A biaxial molecular magnet of spin 12 in a tilted field: bounds from sums of squares

A giant spin has the anisotropy D S_z² + E′(S_x² − S_y²), with D = −1 and E′ = 0.3, so that z is its easy axis and x its hard one. The Zeeman field is (12, 0, 12). On the 25 states of S = 12, with [S_x, S_y] = iS_z,
H = 0.3 S_x² − 0.3 S_y² − S_z² − 12 S_x − 12 S_z.
Bound the lowest eigenvalue E.

Bounds are rounded outwards (lower ones down, upper ones up). Gaps and percentages come from the printed numbers, unless stated otherwise.

A coherent state along the unit vector n has ⟨S_x²⟩ = 138 n_x² + 6, so ⟨H⟩ = 41.4 n_x² − 41.4 n_y² − 138 n_z² − 144 n_x − 144 n_z − 6. At n = (0.283, 0, √0.919911), E ≤ −308.497. At the unrounded minimum the curvatures of ⟨H⟩/S are 28.611 and 40.018, so harmonic fluctuations would lower its −308.4973 by (√40.018 − √28.611)²/4, to −308.7360 (uncertified). With m the projection on the unrounded best n, the states m = 11 and 10 lie 34.3 and 66.9 above m = 12, and |⟨12|H|10⟩| ≈ 4.12. Mixing m ≥ 10 gives E ≤ −308.7504, m ≥ 8 gives E ≤ −308.7538 and m ≥ 4 gives E ≤ −308.7539.

Berezin–Lieb. H is an integral over coherent-state projectors, which resolve the identity, of a function found by S_x → 13 n_x and S_x² → 13·13.5 n_x² − 6.5. So E is at least that function's minimum on the sphere. The function is 52.65 n_x² − 52.65 n_y² − 175.5 n_z² − 156 n_x − 156 n_z + 6.5. Adding 256.23 (n² − 1) and completing squares, E ≥ 6.5 − 256.23 − 78²/308.88 − 78²/80.73 ≥ −344.790.

Real squares. Adding 1.5 times the Casimir S_x² + S_y² + S_z² = 156 gives H + 234 = 1.8 S_x² + 1.2 S_y² + 0.5 S_z² − 12 S_x − 12 S_z. Completing each square, E ≥ −234 − 6²/1.8 − 6²/0.5 ≥ −326.000. Equality would need the sharp values S_x ≈ 3.33, S_y = 0 and S_z = 12, against ΔS_x ΔS_y ≥ |⟨S_z⟩|/2 = 6.

Complex squares are positive too, and bring in the commutators:
A = 1.7599 S_x + 1.413 iS_y − 5.946, A†A = 3.09724801 S_x² + 1.996569 S_y² − 20.9287308 S_x − 2.4867387 S_z + 35.354916,
B = 0.4599 S_z − 0.108 iS_y − 5.2935, B†B = 0.011664 S_y² + 0.21150801 S_z² − 0.0496692 S_x − 4.8689613 S_z + 28.02114225.
With 1.4599 times the Casimir,
H + 227.7444 = 1.7599 S_x² + 1.1599 S_y² + 0.4599 S_z² − 12 S_x − 12 S_z = A†A/1.7599 + B†B/0.4599 + r S_y² − 5.946²/1.7599 − 5.2935²/0.4599,
where r = 1.1599 − 1.413²/1.7599 − 0.108²/0.4599 ≈ 5.9×10⁻⁵ > 0. So E ≥ −227.7444 − 5.946²/1.7599 − 5.2935²/0.4599 ≥ −308.7624.

Diagonalization gives E ≤ −308.753922, which is about 0.257 below the best coherent state's −308.4973. Gaps are shares of that 0.257. The ground state's unrounded moments give ⟨A†A/1.7599⟩ ≈ 0.00044, ⟨B†B/0.4599⟩ ≈ 0.0075 and ⟨r S_y²⟩ ≈ 0.00042. The harmonic estimate is too high by 7.0%. The best sums of squares of polynomials of degree d in the spin give these bounds, beside the (uncertified) moments of their dual solutions. Each row has its own certificate, which isn't printed, so d = 1 can beat the rounded squares above.
d | operators | E ≥ | gap | ⟨S_x²⟩ | ⟨S_y²⟩ | ⟨S_z²⟩ | ⟨S_x⟩ | ⟨S_z⟩ | time
1 | 4 | −308.761901 | 3.1% | 16.03 | 7.17 | 132.80 | 3.38 | 11.51 | 20 ms
2 | 9 | −308.753923 | 0.00039% | 16.06 | 7.13 | 132.81 | 3.38 | 11.51 | 60 ms
exact | – | −308.753923 | – | 16.06 | 7.13 | 132.81 | 3.38 | 11.51 | –

For other spins, with the linear terms multiplied by S/12, the energy, that scale and each method's gap are below. The row S = 12 uses the figures above, and the others unrounded ones.
S | E ≤ | scale | Berezin–Lieb | real squares | d = 1 | d = 2
3 | −19.471 | 0.0622 | 15664% | 6770% | 11% | 0.010%
6 | −77.412 | 0.127 | 14560% | 6728% | 6.1% | ≤0.01%
12 | −308.753 | 0.257 | 14022% | 6711% | 3.1% | 0.00039%
24 | −1233.274 | 0.515 | 13791% | 6720% | 1.6% | ≤0.01%
48 | −4929.660 | 1.03 | 13666% | 6720% | 0.79% | ≤0.01%